Second-order bounds on the N–H midpoint density in H₂NC⁺

H₂NC⁺ is planar (yz), with N–C in that order along the twofold axis z. It has N–H = 1.05 Å, N–C = 1.24 Å and ∠HNC = 121°. Ĥ is the Coulomb Hamiltonian of 10 electrons (4 more are frozen) in 8 orbitals: 3a₁² 4a₁² 1b₂² 1b₁² 5a₁² of Hartree–Fock (RHF) in cc-pVDZ, and the span of their 3 most occupied MP2 natural virtuals. Its rounded integrals define a finite-basis problem, not the continuum one. Energies are in Eh, with totals counted from E(RHF) = −93.105 Eh. The Fock levels are 3a₁ −1.625 (58% on N), 4a₁ −1.164 (58% on N), 1b₂ −1.046 (62% on N), 1b₁ −0.846 (72% on N), 5a₁ −0.816 (92% on C), 2b₂ −0.024 (89% on C), 2b₁ −0.012 (70% on C) and 6a₁ 0.628 (55% on C). Percentages are uncertified weights of orbitals on sets of like atoms and, below, of vectors in excitations i → a of the RHF determinant (only the largest are listed).

ψ is the lowest of 328 ¹A₁ states (in C₂v), and A is the N–H midpoint density, the density of all electrons halfway between those nuclei, averaged over the 2 such bonds (in a₀⁻³). Operators are projected on these states. Enclose ⟨A⟩ in ψ with a width quadratic in the error of the trial states φ: configuration interaction truncated by excitation rank. A sharp floor under the second level may be used. Bounds are rounded outwards. Widths are taken from the printed bounds; other table entries, intermediate steps and diagnostics use unrounded values.

As exceptions, shares of the width and ratios quoted in the text come from the printed numbers. The bound s on the sine of φ's angle to ψ is rounded up.

The one-electron matrix of A has the rounded eigenvalues 0 (×6), 0.1071, 0.1547, and the frozen electrons add 0.0006. Filling the unrounded ones from either end with 5 pairs gives A₋ = 0 ≤ A ≤ A₊ = 0.525. The second ¹A₁ level (71% 1b₁ → 2b₁), rounded down, is β = 0.421. A verified Cholesky factorization of Ĥ − β plus a rank-one term proves that only ψ lies below it (this step needs the whole matrix, and is not timed below). Let E and a be the means in φ, r = (Ĥ − E)φ, σ = ‖r‖ and f = (A − a)φ. By Temple and Eckart, the sine of φ's angle to ψ is at most s = σ/√(σ² + (β − E)²).

For x ⊥ φ, subtracting [Ĥ, |x⟩⟨φ| − |φ⟩⟨x|] from A leaves ⟨A⟩ unchanged since ψ is an eigenstate (the hypervirial theorem). In φ, the mean becomes a′ = a − 2⟨r, x⟩ and the spread ρ = ‖f − Kx‖, where K is Ĥ − E projected off φ. Splitting ψ along and across φ then puts ⟨A⟩ between a′ ∓ 2sρ + s²(A∓ − a′ ∓ 2σ‖x‖), and solving Kx ≈ f removes the term linear in s.

CISDTQ has E = −0.0833 and σ = 0.02310, so s = 0.02310/√(0.02310² + 0.5043²) ≈ 0.0458. It has a = 0.39746, ‖f‖ = 0.1058 and ⟨r, f⟩ = −4.04×10⁻⁵. On f, K has mean 0.76806 and root mean square 0.84105, so the best multiple is x = (0.76806/0.84105²) f = 1.09 f, with ρ = 0.1058×√(1 − (0.76806/0.84105)²) ≈ 0.0431. With x minimizing ρ among m vectors f, Kf, …:
m | ms | ρ | ‖x‖ | a′ | 2sρ | lower | upper
0 | – | 0.106 | 0 | 0.39746 | 0.00968 | 0.386 | 0.408
1 | 2 | 0.0431 | 0.115 | 0.39755 | 0.00395 | 0.3927 | 0.4018
2 | 5 | 0.0210 | 0.145 | 0.39748 | 0.00192 | 0.3947 | 0.3997
4 | 10 | 0.00812 | 0.156 | 0.39750 | 0.000743 | 0.3959 | 0.3986
8 | 15 | 0.00115 | 0.160 | 0.39750 | 0.000105 | 0.3965 | 0.3979
16 | 20 | 5.34×10⁻⁶ | 0.160 | 0.39750 | 4.89×10⁻⁷ | 0.3966 | 0.3978

At m = 16 the bounds are 0.39750 − 4.89×10⁻⁷ − 0.00209×(0.3975 + 0.0074) and 0.39750 + 4.89×10⁻⁷ + 0.00209×(0.1275 + 0.0074). The two terms in ρ are then 0.082% of the width, against 88% at m = 0. The last x is 87% 1b₂ → 2b₂ and 6.6% 1b₁ → 2b₁, and its largest contributions to a′ − a are 7.8×10⁻⁶ (4a₁ 1b₂² 1b₁² → 2b₂² 2b₁² 6a₁), 5.8×10⁻⁶ (4a₁² 1b₂ 1b₁² → 2b₂ 2b₁² 6a₁²) and 4.9×10⁻⁶ (1b₂² 1b₁² 5a₁ → 2b₂² 2b₁² 6a₁).

Diagonalization gives 0.397499, from which these errors are counted. Each row uses the first m within 15% of its best width (before clipping to A's range), and the last column divides its width by 0.00493, the distance from RHF's 0.40243 to the uncertified true 0.39750 (A₋ or A₊ marks a bound no better than that):
φ | dimension | σ | s | error of a | of the last a′ | width at m = 0 | m used | lower | upper | relative width
RHF | 1 | 0.413 | 0.700 | 0.0049 | −0.0023 | 0.47 | 4 | 0.11 | A₊ | 84
CISD | 44 | 0.120 | 0.234 | −0.00061 | 1.7×10⁻⁶ | 0.14 | 8 | 0.372 | 0.408 | 7.3
CISDT | 127 | 0.0937 | 0.184 | 0.00045 | −2.8×10⁻⁵ | 0.097 | 8 | 0.382 | 0.404 | 4.5
CISDTQ | 251 | 0.0231 | 0.0458 | −3.8×10⁻⁵ | 9.9×10⁻⁷ | 0.022 | 16 | 0.3966 | 0.3978 | 0.24
CISDTQ5 | 309 | 0.00688 | 0.0137 | 1.8×10⁻⁶ | −1.1×10⁻⁷ | 0.0060 | 16 | 0.397423 | 0.397523 | 0.020

From CISD to CISDTQ5, s falls 17-fold, the plain width 23-fold and the corrected one 360-fold. The RHF value, 0.4024334, is first excluded by CISDTQ, and CISDTQ5 proves that correlation in this space lowers ⟨A⟩ by 0.004910 to 0.005011 a₀⁻³. Of the uncertified shift, −0.00493, changes of occupation (chiefly 1b₁ −0.045, 5a₁ −0.023, 2b₂ +0.027, 2b₁ +0.051 and 6a₁ +0.019) supply −0.00059. The other −0.00434 is off-diagonal, A_pq times the density matrix, with its largest term from 1b₂–2b₂ (2×0.0749×(−0.0341) ≈ −0.0051).

Changing N–C from 1.24 Å, with new orbitals, CISDTQ5 gives:
N–C | RHF | range | s | m | ρ | a′ | lower | upper
1.50 Å | 0.4062 | [0, 0.534] | 0.025 | 16 | 6.2×10⁻⁶ | 0.40391 | 0.40367 | 0.40400
1.70 Å | 0.4059 | [0, 0.539] | 0.045 | 16 | 1.1×10⁻⁵ | 0.4073 | 0.4064 | 0.4076
2.00 Å | 0.3986 | [0, 0.538] | 0.075 | 16 | 2.2×10⁻⁵ | 0.4062 | 0.4038 | 0.4070

So ⟨A⟩ rises at each step up to 1.70 Å.